Casimir bounds for a Heisenberg magnet on the infinite square-kagome lattice

Site i has spin sᵢ and spin vector Sᵢ (ħ = 1), for which its name also stands. Letters name the sites of a cell, subscripts give the cell's coordinates, and H is the sum of h over all translations. Enclose the ground-state energy per cell, e₀, for
  (a) h = a₀₀·b₀₀ + b₀₀·c₀₀ + c₀₀·d₀₀ + a₀₀·d₀₀ + a₀₀·f₀₀ + b₀₀·f₀₀ + c₁₀·f₀₀ + d₁₀·f₀₀ + b₀₀·g₀₀ + c₀₀·g₀₀ + a₀₁·g₀₀ + d₀₁·g₀₀, with spin 3/2 on sites a, b, c and d; 1/2 on sites f and g
  (b) h = a₀₀·b₀₀ + b₀₀·c₀₀ + c₀₀·d₀₀ + a₀₀·d₀₀ + 5a₀₀·f₀₀ + 5b₀₀·f₀₀ + 5c₁₀·f₀₀ + 5d₁₀·f₀₀ + 5b₀₀·g₀₀ + 5c₀₀·g₀₀ + 5a₀₁·g₀₀ + 5d₀₁·g₀₀, with spin 1 on sites a, b, c and d; 2 on sites f and g

(a) Giving each term its own lowest eigenvalue, e₀ ≥ −25. Larger blocks can do better, and the addition of angular momenta solves some of them. Translates of a term count as the same term.

If the spins of two groups of sites add up to p ≥ q, the scalar product of their spin vectors is at least −q(p + 1). Allowing stars (a site with some of its neighbours), write h as the sum of the left sides in
  (1/2)a₀₁·(g₀₀ + b₀₁ + d₀₁ + f₀₁) ≥ −(1/2)·(3/2)·5 = −15/4
  (1/2)b₀₀·(a₀₀ + c₀₀ + f₀₀ + g₀₀) ≥ −15/4
  (1/2)c₁₀·(f₀₀ + b₁₀ + d₁₀ + g₁₀) ≥ −15/4
  (1/2)d₁₁·(g₁₀ + f₀₁ + a₁₁ + c₁₁) ≥ −15/4
  (1/2)f₀₀·(a₀₀ + b₀₀ + c₁₀ + d₁₀) ≥ −(1/2)·(1/2)·7 = −7/4
  (1/2)g₀₀·(b₀₀ + c₀₀ + a₀₁ + d₀₁) ≥ −7/4
The shared terms add up: 1/2 + 1/2 = 1 for a₀₁·g₀₀, a₀₀·b₀₀, a₀₀·d₀₀, a₀₀·f₀₀, b₀₀·c₀₀, b₀₀·f₀₀, b₀₀·g₀₀, c₁₀·f₀₀, c₀₀·d₀₀, c₀₀·g₀₀, d₀₁·g₀₀, d₁₀·f₀₀. So e₀ ≥ −37/2 = −18.5.

Over all pairs of a group with total spin S, Σ Sᵢ·Sⱼ = [S(S+1) − Σ sᵢ(sᵢ+1)]/2. Allowing fully connected groups, write h as the sum of the left sides in
  a₀₀·b₀₀ + a₀₀·f₀₀ + b₀₀·f₀₀ ≥ (3/4 − 2·(15/4) − 3/4)/2 = −15/4
  b₀₀·c₀₀ + b₀₀·g₀₀ + c₀₀·g₀₀ ≥ −15/4
  f₀₀·c₁₀ + f₀₀·d₁₀ + c₁₀·d₁₀ ≥ (3/4 − 3/4 − 2·(15/4))/2 = −15/4
  g₀₀·a₀₁ + g₀₀·d₀₁ + a₀₁·d₀₁ ≥ −15/4
So e₀ ≥ −15. Allowing bipartite blocks (two groups with every bond between them) gains nothing.

For an upper bound, take the state, repeated in every cell, with
  a₀₀ + c₀₀ (spin 3) and b₀₀ + d₀₀ (spin 3) coupled to spin 0, with scalar product −12
  f₀₀ᶻ = g₀₀ᶻ = 1/2
In a group of sites at its largest spin p, Sᵢ acts as sᵢ/p times the group's spin, and an inner bond gives sᵢsⱼ. A bond between separate factors of the state gives ⟨Sᵢᶻ⟩⟨Sⱼᶻ⟩. This gives ⟨h⟩ = −3 − 3 − 3 − 3 = −12.

Hence −15 ≤ e₀ ≤ −12, a gap of 25% of the trial energy's depth below the spectrum's mean (at 0).

(b) Term by term, e₀ ≥ −128.

Allowing stars, write h as the sum of the left sides in
  (1/2)a₀₁·(g₀₀ + b₀₁ + d₀₁ + f₀₁) ≥ −(1/2)·1·7 = −7/2
  (1/2)b₀₀·(a₀₀ + c₀₀ + f₀₀ + g₀₀) ≥ −7/2
  (1/2)c₁₀·(f₀₀ + b₁₀ + d₁₀ + g₁₀) ≥ −7/2
  (1/2)d₁₁·(g₁₀ + f₀₁ + a₁₁ + c₁₁) ≥ −7/2
  (9/2)f₀₀·(a₀₀ + b₀₀ + c₁₀ + d₁₀) ≥ −(9/2)·2·5 = −45
  (9/2)g₀₀·(b₀₀ + c₀₀ + a₀₁ + d₀₁) ≥ −45
Here 1/2 + 9/2 = 5 for a₀₁·g₀₀, a₀₀·f₀₀, b₀₀·f₀₀, b₀₀·g₀₀, c₁₀·f₀₀, c₀₀·g₀₀, d₀₁·g₀₀, d₁₀·f₀₀; 1/2 + 1/2 = 1 for a₀₀·b₀₀, a₀₀·d₀₀, b₀₀·c₀₀, c₀₀·d₀₀. So e₀ ≥ −104.

Allowing fully connected groups, write h as the sum of the left sides in
  4f₀₀·(a₀₀ + b₀₀ + c₁₀ + d₁₀) ≥ −4·2·5 = −40
  4g₀₀·(b₀₀ + c₀₀ + a₀₁ + d₀₁) ≥ −40
  a₀₀·b₀₀ + a₀₀·f₀₀ + b₀₀·f₀₀ ≥ (0 − 2·2 − 6)/2 = −5
  b₀₀·c₀₀ + b₀₀·g₀₀ + c₀₀·g₀₀ ≥ −5
  f₀₀·c₁₀ + f₀₀·d₁₀ + c₁₀·d₁₀ ≥ (0 − 6 − 2·2)/2 = −5
  g₀₀·a₀₁ + g₀₀·d₀₁ + a₀₁·d₀₁ ≥ −5
Here 4 + 1 = 5 for a₀₀·f₀₀, b₀₀·f₀₀, c₁₀·f₀₀, d₁₀·f₀₀, b₀₀·g₀₀, c₀₀·g₀₀, a₀₁·g₀₀, d₀₁·g₀₀. So e₀ ≥ −100. Allowing bipartite blocks gains nothing.

For an upper bound, take the state, repeated in every cell, with
  f₀₀ + g₁₀ (spin 4) and c₁₀ coupled to spin 3 down, with scalar product −5 and ⟨f₀₀ᶻ⟩ = ⟨g₁₀ᶻ⟩ = −15/8, ⟨c₁₀ᶻ⟩ = 3/4
  a₀₀ᶻ = b₀₀ᶻ = d₀₀ᶻ = 1
The moments follow from a rule: if spins p and q are coupled to total spin S with Sᶻ = S, the first has the mean z component [S(S+1) + p(p+1) − q(q+1)]/(2S + 2). This gives ⟨h⟩ = 1 + 3/4 + 3/4 + 1 + 5·(−15/8) + 5·(−15/8) + 5·(−5/2) + 5·(−15/8) + 5·(−15/8) + 5·(−5/2) + 5·(−15/8) + 5·(−15/8) = −311/4 = −77.75.

Hence −100 ≤ e₀ ≤ −77.75, a gap of 29% of the trial energy's depth below the spectrum's mean (at 0).